Building Bazley's bound for ¹A₁, ³B₂ and ³A₁ in two electrons on charges 1, 1 and 1/2 (equilateral triangle, R = 1.5 bohr)

Two electrons move in the continuum around fixed point charges: X(1), X(2) and X(3) form an equilateral triangle of side R, where R = 1.5. In atomic units Ĥ = h₁ + h₂ + 1/r₁₂, with h = −∇²/2 − 1/r_X(1) − 1/r_X(2) − (1/2)/r_X(3). Energies omit the Coulomb energy among the centres, 2·(1/2)/1.5 + 1/1.5 ≈ 1.333. The point group is C2v, with X(1) at (0, 0.75, −0.26), X(2) at (0, −0.75, −0.26) and X(3) at (0, 0, 1.04). In each of the sectors ¹A₁ (totally symmetric), ³B₂ (transforming like y) and ³A₁, the levels are E₀ ≤ E₁ ≤ …, with each multiplet counted once. Which configurations carry the lower bound on E₀?

Bounds are rounded outwards (lower ones down, upper ones up). Gaps and percentages come from the printed numbers.

The states of h below −0.151 are counted by the eigenvalues above 1 of its Birman–Schwinger kernel. Expanding that in 1518 Sturmians, with a bound on the rest, shows that eigenvalue number 31 is at most 0.931, so there are only 30: 13×a₁ + 7×b₂ + 7×b₁ + 3×a₂. Gaussian orbitals |i⟩ approximate those, and 3×b₁ + 2×b₂ + 4×a₁ + a₂ more, marked °, allow for correlation. Bounds on their residuals prove h ≥ Σ eᵢ|i⟩⟨i| − 0.151(1 − P), where P projects on all 40. These are the main ones used below, with their radius about the centre of charge, their mean inverse distance from each kind of centre (which shows where they sit) and their e:

orbital | √⟨r²⟩ | ⟨1/r_X(1)⟩ | ⟨1/r_X(3)⟩ | e
1a₁ | 1.29 | 1.00 | 0.78 | −1.6093
1b₂ | 2.01 | 0.77 | 0.53 | −0.8749
2a₁ | 2.35 | 0.52 | 0.70 | −0.7456
3a₁ | 3.7 | 0.38 | 0.34 | −0.5475
2b₂ | 4.9 | 0.31 | 0.27 | −0.3713
4a₁ | 4.3 | 0.30 | 0.30 | −0.3620
6a₁ | 5.6 | 0.24 | 0.28 | −0.3323
7a₁ | 7.3 | 0.20 | 0.18 | −0.2724
13a₁ | 12 | 0.12 | 0.11 | −0.1626
9b₂° | 3.9 | 0.98 | 0.49 | −0.0233
15a₁° | 4.5 | 0.54 | 0.71 | −0.0194
17a₁° | 4.7 | 0.71 | 0.49 | 0.0397

Without repulsion a configuration has its bare energy, the sum of its e. A state with an electron outside P is only known to lie above −1.6093 − 0.151 = −1.7603, a ceiling on every bound from these orbitals. Bazley's projection restores part of the repulsion: by Cauchy–Schwarz, 1/r₁₂ is at least the operator that is (Q r₁₂ Q)⁻¹ on a set Q of configurations and 0 elsewhere, so that replacement lowers every level. A bound is set either by an eigenvalue of the matrix inside Q or by something left outside. Q starts from the lowest configuration. Each later step adds the lowest one outside if that holds the bound down, and otherwise the one that gains most at that step. The first few give a certificate: with their bare energies D on a diagonal and a rounded matrix M ≥ Q r₁₂ Q, completing squares in D + M⁻¹ − x leaves as many negative ones as there are eigenvalues below x. That is done with the exact M⁻¹ and shown rounded, without terms under 0.0005, and rounding M and x can leave it a little below the table's row for the same configurations. The conclusions use each table's last row, and not these short certificates.

¹A₁ has 17·18/2 (a₁⊗a₁) + 9·10/2 (b₂⊗b₂) + 10·11/2 (b₁⊗b₁) + 4·5/2 (a₂⊗a₂) = 263 configurations. From above, 256 correlated Gaussians give −2.5201, which leaves 0.6985 to recover from bare (1a₁)².

added to Q | its bare energy | bound set by | E₀ ≥ | recovered
(1a₁)² | −1.6093 − 1.6093 = −3.2186 | Q's matrix | −2.6155 | 86.3%
1a₁ 3a₁ | −1.6093 − 0.5475 = −2.1568 | Q's matrix | −2.6033 | 88.1%
1a₁ 17a₁° | −1.6093 + 0.0397 = −1.5696 | Q's matrix | −2.5949 | 89.3%
(1b₂)² | −0.8749 − 0.8749 = −1.7498 | Q's matrix | −2.5870 | 90.4%
1a₁ 7a₁ | −1.6093 − 0.2724 = −1.8817 | Q's matrix | −2.5821 | 91.1%
1a₁ 13a₁ | −1.6093 − 0.1626 = −1.7719 | Q's matrix | −2.5774 | 91.8%
(2a₁)² | −0.7456 − 0.7456 = −1.4912 | Q's matrix | −2.5744 | 92.2%
all 263 |  | Q's matrix | −2.5448 | 96.5%

For the first three, with x = −2.596:

rows of M | rows of M⁻¹, to four decimals | diagonal of D + M⁻¹ − x
1.659  −0.438  −0.271 | 0.6361  0.0876  0.0627 | 0.0135
−0.438  3.575  −0.548 | 0.0876  0.2986  0.0534 | 0.7378
−0.271  −0.548  3.512 | 0.0627  0.0534  0.2979 | 1.3243

The quadratic form is about 1.324(v₃ + 0.047v₁ + 0.040v₂)² + 0.736(v₂ + 0.116v₁)² + 0.0007v₁². Outside Q nothing is below 1a₁ 2a₁ at −2.3549, so E₀ ≥ −2.596, against the table's −2.5949.

³B₂ has 17·9 (a₁⊗b₂) + 10·4 (b₁⊗a₂) = 193 configurations. From above, 256 correlated Gaussians give −2.0458, which leaves 0.4384 to recover from bare 1a₁ 1b₂.

added to Q | its bare energy | bound set by | E₀ ≥ | recovered
1a₁ 1b₂ | −1.6093 − 0.8749 = −2.4842 | Q's matrix | −2.0808 | 92.0%
1b₂ 3a₁ | −0.8749 − 0.5475 = −1.4224 | Q's matrix | −2.0750 | 93.3%
1b₂ 17a₁° | −0.8749 + 0.0397 = −0.8352 | Q's matrix | −2.0730 | 93.8%
1a₁ 2b₂ | −1.6093 − 0.3713 = −1.9806 | Q's matrix | −2.0711 | 94.2%
1a₁ 9b₂° | −1.6093 − 0.0233 = −1.6326 | Q's matrix | −2.0693 | 94.6%
1b₂ 7a₁ | −0.8749 − 0.2724 = −1.1473 | Q's matrix | −2.0678 | 95.0%
1b₂ 13a₁ | −0.8749 − 0.1626 = −1.0375 | Q's matrix | −2.0665 | 95.3%
all 193 |  | Q's matrix | −2.0514 | 98.7%

For the first three, with x = −2.076:

rows of M | rows of M⁻¹, to four decimals | diagonal of D + M⁻¹ − x
2.49  −0.44  −0.21 | 0.4122  0.0473  0.0266 | 0.0040
−0.44  4.05  −0.39 | 0.0473  0.2547  0.0277 | 0.9083
−0.21  −0.39  3.95 | 0.0266  0.0277  0.2573 | 1.4981

The quadratic form is about 1.498(v₃ + 0.018v₁ + 0.018v₂)² + 0.908(v₂ + 0.052v₁)² + 0.0011v₁². Outside Q nothing is below 1a₁ 2b₂ at −1.9806, so E₀ ≥ −2.076, against the table's −2.0730.

³A₁ has 17·16/2 (a₁⊗a₁) + 9·8/2 (b₂⊗b₂) + 10·9/2 (b₁⊗b₁) + 4·3/2 (a₂⊗a₂) = 223 configurations. From above, 256 correlated Gaussians give −1.9544, which leaves 0.4005 to recover from bare 1a₁ 2a₁.

added to Q | its bare energy | bound set by | E₀ ≥ | recovered
1a₁ 2a₁ | −1.6093 − 0.7456 = −2.3549 | 1a₁ 3a₁ | −2.1568 | 49.5%
1a₁ 3a₁ | −1.6093 − 0.5475 = −2.1568 | Q's matrix | −1.9816 | 93.2%
2a₁ 3a₁ | −0.7456 − 0.5475 = −1.2931 | Q's matrix | −1.9768 | 94.4%
1a₁ 6a₁ | −1.6093 − 0.3323 = −1.9416 | Q's matrix | −1.9755 | 94.7%
1a₁ 15a₁° | −1.6093 − 0.0194 = −1.6287 | Q's matrix | −1.9742 | 95.1%
2a₁ 17a₁° | −0.7456 + 0.0397 = −0.7059 | Q's matrix | −1.9730 | 95.4%
2a₁ 7a₁ | −0.7456 − 0.2724 = −1.0180 | Q's matrix | −1.9720 | 95.6%
all 223 |  | Q's matrix | −1.9586 | 99.0%

For the first three, with x = −1.979:

rows of M | rows of M⁻¹, to four decimals | diagonal of D + M⁻¹ − x
2.69  −0.04  −0.45 | 0.3783  0.0048  0.0390 | 0.0024
−0.04  3.66  −0.06 | 0.0048  0.2733  0.0042 | 0.0955
−0.45  −0.06  4.37 | 0.0390  0.0042  0.2329 | 0.9188

The quadratic form is about 0.919(v₃ + 0.042v₁ + 0.005v₂)² + 0.0955(v₂ + 0.048v₁)² + 0.0006v₁². Outside Q nothing is below 1a₁ 4a₁ at −1.9713, so E₀ ≥ −1.979, against the table's −1.9768.

Taking out of the full Q every configuration with an orbital of one symmetry lowers the bounds by:

orbitals | ¹A₁ | ³B₂ | ³A₁
a₁ | 0.6738 (to bare (1a₁)²) | 0.4328 (to bare 1a₁ 1b₂) | 0.3963 (to bare 1a₁ 2a₁)
b₂ | 0.0174 | 0.4328 (to bare 1a₁ 1b₂) | 0.0030
b₁ | 0.0096 | 0.0022 | 0.0020
a₂ | 0.0004 | 0.0022 | under 0.0001

The full bounds took 13 s. In the vector that attains each (uncertified), the slack comes from the projected repulsion and from replacing h by e. Those two parts reach from the unrounded bound up to that vector's own true energy, and so need not add up to the gap to the Gaussians' upper bound. That gap is also given relative to the ionization energy (the ion's ground energy, from a separate trial function, less this level's upper bound: −1.609 + 2.520 = 0.911 for ¹A₁, −1.609 + 2.045 = 0.436 for ³B₂, −1.609 + 1.954 = 0.345 for ³A₁).

sector | leading weights | true − projected repulsion | ⟨h₁ + h₂⟩ − bare | gap
¹A₁ | (1a₁)² 0.956, 1a₁ 3a₁ 0.023, (1b₂)² 0.0058 | 0.6432 − 0.6163 = 0.0269 | 0.0032 | 0.0247 (2.7%)
³B₂ | 1a₁ 1b₂ 0.956, 1a₁ 2b₂ 0.024, 1a₁ 3b₂ 0.0053 | 0.4074 − 0.4031 = 0.0043 | 0.0033 | 0.0056 (1.3%)
³A₁ | 1a₁ 2a₁ 0.926, 1a₁ 6a₁ 0.052 | 0.3632 − 0.3600 = 0.0032 | 0.0025 | 0.0042 (1.2%)